Ground-state bootstrap of a Kerr oscillator with four-photon driving

A bosonic mode a has, with no cut-off on the number of quanta,
  H = a†²a² + 0.25(a†⁴ + a⁴).
Bound its lowest eigenvalue E₀ on both sides.

Bounds, including derived ones, are rounded outwards (lower ones down, upper ones up). Widths, growth factors and percentages come from the printed numbers, and keep two significant digits.

H conserves a†a modulo 4. Means are taken in a ground state, averaged over all phase rotations that fix H and complex conjugation, so they are real. The equation of motion is
  [a, H] = a†³ + 2a†a²
For y(m, n) = ⟨a†ᵐaⁿ⟩, stationarity is the recursion
  −n y(m + 3, n − 1) + 2(m − n) y(m + 1, n + 1) + m y(m − 1, n + 3) − 1.5n(n − 1) y(m + 2, n − 2) + (m − n)(m + n − 1) y(m, n) + 1.5m(m − 1) y(m − 2, n + 2) − n(n − 2)(n − 1) y(m + 1, n − 3) + m(m − 2)(m − 1) y(m − 3, n + 1) − 0.25n(n − 3)(n − 2)(n − 1) y(m, n − 4) + 0.25m(m − 3)(m − 2)(m − 1) y(m − 4, n) = 0
Some of its first cases, as ⟨[O, H]⟩ = 0, are
  O = a⁴: 8⟨a†a⁵⟩ + 4⟨a†³a³⟩ + 12⟨a⁴⟩ + 18⟨a†²a²⟩ + 24⟨a†a⟩ + 6 = 0
  O = a†a⁵: −⟨a⁸⟩ + 8⟨a†²a⁶⟩ + 5⟨a†⁴a⁴⟩ + 20⟨a†a⁵⟩ + 30⟨a†³a³⟩ + 60⟨a†²a²⟩ + 30⟨a†a⟩ = 0
No operator lowers the ground energy, so ⟨O†[H, O]⟩ ≥ 0:
  O = a: −⟨a⁴⟩ − 2⟨a†²a²⟩ ≥ 0
  O = a†: ⟨a⁴⟩ + 2⟨a†²a²⟩ + 4⟨a†a⟩ ≥ 0
  O = a†a: −4⟨a⁴⟩ ≥ 0
  O = a²: −2⟨a†a⁵⟩ − 4⟨a†³a³⟩ − 3⟨a⁴⟩ − 2⟨a†²a²⟩ ≥ 0
  O = a†²: 2⟨a†a⁵⟩ + 4⟨a†³a³⟩ + 7⟨a⁴⟩ + 26⟨a†²a²⟩ + 32⟨a†a⟩ + 4 ≥ 0

A product of two consecutive integers is nonnegative, so it may be subtracted:
  H − 0.164(a†a − 1)(a†a − 2) − 0.00153(a†a − 2)(a†a − 3) = 0.25(a†⁴ + a⁴) + 0.83447a†²a² + 0.33412a†a − 0.33718
This equals −0.50424 + v†Gv, where the positive pivots of G's Gaussian elimination show that it is a sum of squares:
  v = (a², a†²), G = [0.75094, 0.25; 0.25, 0.08353], pivots ≈ 0.75, 3.0×10⁻⁴
So E₀ ≥ −0.50424. With squares only, the optimum has ⟨(a†a − 1)(a†a − 2)⟩ = −0.24, which no whole number of quanta allows. Imposing (a†a − 1)(a†a − 2) ≥ 0 and (a†a − 2)(a†a − 3) ≥ 0, chosen near the mean number of quanta that diagonalization gives, closes 34% of its distance from the best upper bound found below.

By themselves, squares O†O with O above degree 2 add nothing, since their leading terms can't cancel. They count in the rows that impose both ⟨O†O⟩ ≥ 0 and ⟨O†[H, O]⟩ ≥ 0, which do not use the products. The table has the least and greatest ⟨H⟩ that the constraints allow, for all O up to a degree, from exactly checked semidefinite duals. The width between them is relative to 0.428, the best upper bound's gain over the best coherent state, whose energy is about 0.

constraints | free moments | lower | upper | width | seconds
squares only | 3 | −0.539 | none | — | 0.03
squares and such products | 3 | −0.501 | none | — | 0.03
both, degree 2 | 4 | −0.539 | 0.001 | 1.3 | 0.05
both, degree 3 | 6 | −0.527 | −0.172 | 0.83 | 0.09
both, degree 4 | 7 | −0.42898 | −0.173 | 0.60 | 0.1
both, degree 5 | 9 | −0.428200419 | −0.341 | 0.20 | 0.1
both, degree 6 | 10 | −0.428200389 | −0.4281946 | 1.4×10⁻⁵ | 0.2
both, degree 7 | 12 | −0.428200389 | −0.428200388 | 2.3×10⁻⁹ | 0.4

A trial state with 70 oscillator states gives E₀ ≤ −0.428200388. With constraints left out at degree 6, and a looser tolerance that alone can cost up to 5×10⁻⁹, each bound's distance from the opposite end of the best interval, [−0.428200389, −0.428200388], grows by the factor in brackets:

restriction | lower | upper
O above degree 2 only annihilates | −0.532 (×1.0×10⁸) | 0.001 (×74000)
O above degree 2 has at most one creation operator | −0.468 (×4.0×10⁷) | −0.073 (×61000)
⟨O†[H, O]⟩ ≥ 0 only to degree 5, stationarity kept | −0.428200391 (×3.0) | −0.428186 (×2.5)
⟨O†O⟩ only to degree 5 | −0.428200390 (×2.0) | −0.4218 (×1100)

With ⟨H⟩ at most the trial state's energy, the constraints bound other means, beside uncertified values.

mean of | certified at degree 6 | an optimum with squares only
a†a | [1.10464, 1.10465] | 1.61
a†²a² | [0.56364, 0.56365] | 0.98

The vacuum gives E₀ ≤ 0. On the Fock states |1⟩, |5⟩, |9⟩,
  H = [0, 0.5√30, 0; 0.5√30, 20, 3√21; 0, 3√21, 72],
and the vector (1, −0.15, 0.03) gives E₀ ≤ −0.4206. The ratio ⟨a†²a²⟩/⟨a†a⟩² is in [0.4619, 0.4620], so the number distribution is narrower than Poisson's.